A random-field ferromagnet on the square-octagon lattice, repeating every 24 sites

The infinite square-octagon lattice consists of the integer points (x, y) with exactly one coordinate divisible by 3, with metric R² = x² + y². Spins σ = ±1 have H = −Σ J σσ′ − Σ η σ, with bonds on the pairs at R² = 1 and those at 2. The couplings have periods (9,0) and (0,6). A cell's sites are a (1,0), b (2,0), c (4,0), d (5,0), e (7,0), f (8,0), g (0,1), h (3,1), i (6,1), j (0,2), k (3,2), l (6,2), m (1,3), n (2,3), o (4,3), p (5,3), q (7,3), r (8,3), s (0,4), t (3,4), u (6,4), v (0,5), w (3,5), x (6,5). Two letters name a bond, which may cross into the next cell. Unless listed, J = 1 and η = 0.

Sample 1: η = −1 on o, q, r; η = 1 on c, m, x; η = −2 on l, v; η = 2 on h, k, s; η = −3 on e, j; η = 3 on a, d, n, t, w.
Sample 2: η = 1 on c, k; η = −2 on g, n; η = 2 on m, t; η = −3 on b, d, f, s, u, v; η = 3 on j.
Sample 3: η = −1 on e, f; η = 1 on g, s, t, v; η = −2 on o, x; η = 2 on k; η = −3 on a, d, m, u; η = 3 on w.
Sample 4: η = −1 on h, p, v; η = 1 on c, t; η = −2 on a, f, m; η = 2 on d, x; η = −3 on b, e, i, q; η = 3 on k, s.

Bound each sample's ground-state energy per cell, E₀, over all configurations of the infinite lattice.

Per cell, E = −S + 2W, where S is the sum of the strengths |J| and |η|, and W is that sum over the broken (positive) terms. A path of bonds between opposite fields, written [a…b], must break a bond or an end's field. If such paths are weighted so that those through each term add to at most its strength, their total weight is at most W. Those tried here repeat no letter and have at most 6 terms.

Sample 1 has S = 73. Its shortest candidates have 3 terms ([av], [ex], [jm], [ko], [ot], [rs], [sv]), and the best weights give W ≥ 6. Breaking av, ex, jm, rs, sv, o in every cell (a single letter is a field) would pay for these, but gives [agj] no break. Allowing up to 4, 5 terms (23, 62 candidates) gives 9, 10.
The certificate puts weight 1 on [av], [jm], [ko], [rs], [sv], [agj], [dxe], [die], [qux], [lpot]. So E₀ ≥ −73 + 2·10 = −53.
Setting σ = +1 only on a, b, c, d, h, k, m, n, s, t, w breaks ag, av, di, dx, jm, ko, ot, rs, sv, x, so W = 10 and E₀ = −53. The shortest paths proved 60% of W.

Sample 2 has S = 67. Its shortest candidates have 3 terms ([cd], [gj], [kn], [mn], [ms], [nt]), and the best weights give W ≥ 5. Breaking cd, gj, ms, n in every cell would pay for these, but gives [bwt] no break. Allowing up to 4 terms (16 candidates) gives 8.
The certificate puts weight 1 on [cd], [gj], [mn], [ms], [nt], [bwt], [bhk], [jrs]. So E₀ ≥ −67 + 2·8 = −51.
Setting σ = +1 only on j, m breaks gj, jr, mn, ms, c, k, t, so W = 8 and E₀ = −51. The shortest paths proved 63% of W.

Sample 3 has S = 63. Its shortest candidates have 3 terms ([ag], [av], [fg], [fv], [ko], [ms], [ot]), and the best weights give W ≥ 5. Breaking ko, ms, ot, g, v in every cell would pay for these, but gives [abw] no break. Allowing up to 4 terms (18 candidates) gives 8.
The certificate puts weight 1 on [ag], [av], [ko], [ms], [ot], [abw], [dcw], [knm]. So E₀ ≥ −63 + 2·8 = −47.
Setting σ = +1 only on b, c, h, k, n, t, w breaks ab, cd, ko, mn, ot, g, s, v, so W = 8 and E₀ = −47. The shortest paths proved 63% of W.

Sample 4 has S = 69. Its shortest candidates have 3 terms ([ch], [di], [ex], [hk], [ms], [sv]), and the best weights give W ≥ 5. Breaking di, ex, ms, sv, h in every cell would pay for these, but gives [bwt] no break. Allowing up to 4 terms (26 candidates) gives 11.
The certificate puts weight 1 on [di], [ex], [hk], [ms], [sv], [bwt], [bhc], [kop], [knm], [qrs], [qux]. So E₀ ≥ −69 + 2·11 = −47.
Setting σ = +1 only on c, d, h, k, n, o, s, t, w, x breaks bh, bw, di, ex, mn, ms, op, rs, sv, ux, h, so W = 11 and E₀ = −47. The shortest paths proved 45% of W.

All this took 0.1 s, with the cell's paths already listed.